Extended Bose–Hubbard model on the simple cubic lattice at fixed chemical potential: moment bootstrap

Each site of the infinite simple cubic lattice holds any number of bosons, n = b†b. A site has 6 neighbours.
H = −Σ_⟨ij⟩ (b_i†b_j + h.c.) + ½ Σ_⟨ij⟩ n_i n_j + 2 Σ n_i(n_i − 1) + ½ Σ n_i.
Bound e, the lowest energy per site over all particle numbers.

Bounds and proved ranges are rounded outwards (lower ends down, upper ends up). Gaps come from the rounded bounds.

For a first lower bound, dropping (b_i − b_j)†(b_i − b_j) ≥ 0 and n_i n_j ≥ 0 from every bond leaves 2n(n − 1) − (11/2)n on each site. For n = 0, 1, 2, … this convex function starts 0, −11/2, −7, −9/2, 2, so e ≥ −7.

Trial states give the upper bounds −2.441 from a mean-field product with ⟨n⟩ = 0.88 and |⟨b⟩| = 0.92; −2.470 from a product of clusters of 4 sites.

The bootstrap works with the moments of a large periodic lattice's ground state, which stays a ground state when averaged over the space group, complex conjugation and the global phase. Let 1 be a neighbour of site 0, and average over the choices. Then
e = ½⟨n⟩ + 2⟨b†²b²⟩ − 6⟨b₀†b₁⟩ + (3/2)⟨n₀n₁⟩.
Minimizing this under constraints that the ground state obeys gives a lower bound. For any operators O, the matrix ⟨O†O′⟩ is positive (positivity), and ⟨[H, O]⟩ = 0 (stationarity). As no O can lower the energy, the matrix G(O, O′) = ½⟨O†[H, O′] + O′†[H, O]⟩ is positive too (stability). For example,
G(b, b) = −½⟨n⟩ − 4⟨b†²b²⟩ + 6⟨b₀†b₁⟩ − 3⟨n₀n₁⟩
G(b†, b†) = 1/2 + (23/2)⟨n⟩ + 4⟨b†²b²⟩ − 6⟨b₀†b₁⟩ + 3⟨n₀n₁⟩
G(n, n) = 6⟨b₀†b₁⟩
G(b², b²) = −5⟨b†²b²⟩ − 8⟨b†³b³⟩ + 12⟨b₀†²b₀b₁⟩ − 6⟨b₀†²b₁†b₀²b₁⟩
G(b†b², b†b²) = −(9/2)⟨b†²b²⟩ − (25/2)⟨b†³b³⟩ − 4⟨b†⁴b⁴⟩ + 12⟨b₀†²b₀b₁⟩ − 3⟨b₀†²b₁†b₀²b₁⟩ + 6⟨b₀†³b₀²b₁⟩ − 3⟨b₀†³b₁†b₀³b₁⟩
G(b†², b†²) = 10 + 80⟨n⟩ + 53⟨b†²b²⟩ + 8⟨b†³b³⟩ − 24⟨b₀†b₁⟩ + 24⟨n₀n₁⟩ − 12⟨b₀†²b₀b₁⟩ + 6⟨b₀†²b₁†b₀²b₁⟩
G(b, b†b²) = −(9/2)⟨b†²b²⟩ − 4⟨b†³b³⟩ + 6⟨b₀†²b₀b₁⟩ − 3⟨b₀†²b₁†b₀²b₁⟩

The first rung is positivity for the operators 1, b₀², b₀³, and b, b† and n on site 0 and its 6 neighbours. Later rungs add stationarity and stability, which grow with the moments in use, and these groups of operators with their adjoints (not counting any that the first rung has):
hops (12 operators): b_i†b_j, n_j on bonds at site 0
far (36 operators): b within two steps
cubics (62 operators): b_i, n_i b_i, n_i b_j, b_i†b_j² on the hops' bonds
pairs (25 operators): b_i², b_i b_j there
quartics (37 operators): b_i†²b_i², b_i†²b_i b_j, n_i n_j there
integers: ⟨O†(n₀ − m)(n₀ − m − 1)O′⟩ is positive, for m = 0…3 and O of degree 2 or less
Each dual certificate is checked in interval arithmetic. Its residual is controlled by a priori bounds ⟨b†ᵏbᵏ⟩ ≤ 2.4, 3.6, 6.9, 15, … for k = 1, 2, …, which follow from G(bᵏ, bᵏ) ≥ 0.

Each row keeps the earlier constraints. Where there was a choice, the first column shows the gap that each candidate would leave, and the best was taken. Gaps to −2.470 are relative to the size of the best trial state's hopping energy, which is 5.07.
gap if added | added | moments | largest matrix | e ≥ | gap | seconds (other candidates excluded)
– | first rung | 9 | 8 | −4.018 | 31% | 0.02
– | stationarity and stability | 23 | 8 | −4.018 | 31% | 0.03
hops 7.6%, far 31%, cubics 10%, pairs 31%, quartics 30%, integers 30% | hops | 77 | 20 | −2.855 | 7.6% | 0.08
far 7.6%, cubics 6.0%, pairs 6.9%, quartics 6.1%, integers 7.6% | cubics | 100 | 38 | −2.772 | 6.0% | 0.1
far 5.9%, pairs 5.8%, quartics 5.5%, integers 5.8% | quartics | 511 | 57 | −2.748 | 5.5% | 2
far 4.2%, pairs 5.5%, integers 5.5% | far | 774 | 57 | −2.685 | 4.2% | 4
pairs 4.2%, integers 4.2% | pairs | 774 | 57 | −2.685 | 4.2% | 4
– | integers | 774 | 57 | −2.681 | 4.2% | 5
The last rung has 43 stationarity equations. Its gap is 7.1% without stability, 5.9% without hops, 5.8% without cubics, 5.5% without far, 4.7% without quartics, 4.3% without stationarity and still 4.2% without integers or without pairs.

Some optimal moments of the first and last rungs follow. They are uncertified, and quantities at an optimum use their unrounded values. Extremizing a moment on the last rung, with the energy held below the best trial state's, proves a range for it. A dash marks a first-rung moment that isn't in e, or a range that wasn't calculated.
moment | first rung | last rung | proved range
⟨n⟩ | 1.07 | 0.90 | 0.81 to 0.97
⟨b†²b²⟩ | 0.08 | 0.50 | 0.38 to 0.59
⟨b₀†b₁⟩ | 1.07 | 0.87 | 0.76 to 0.92
⟨n₀n₁⟩ | 1.148 | 0.725 | –
⟨b†³b³⟩ | – | 0.187 | –
At the last optimum, G(b, b†b²)² ≤ G(b, b) G(b†b², b†b²) reads 0.572² ≤ 0.593 × 2.36. The density is strictly between 0 and 1, which excludes a Mott insulator of integer filling. Maximizing e under the same constraints, with no trial state, gives e ≤ −0.137. In all, −2.681 ≤ e ≤ −2.470. Fitted to the last rung's moments, the operator A ≈ b₀ + 0.082n₀b₀ − 0.22 Σ_j b_j + 0.031n₀ Σ_j b_j + 0.021 Σ_j n_j b_j has ⟨A†A⟩ = 0.00054 before rounding, against 0.90 for its first term alone, so its square is a nearly tight constraint.

With stationarity, stability, hops, cubics and quartics added, at other chemical potentials:
coefficient of Σ n | e ≥ | trial state's e | ⟨n⟩
5/2 | −1.22 | −1.01 | 0.43 to 0.69
3/2 | −1.91 | −1.66 | 0.59 to 0.84
−1/2 | −3.74 | −3.42 | 0.91 to 1.14
−3/2 | −4.88 | −4.53 | 1.07 to 1.29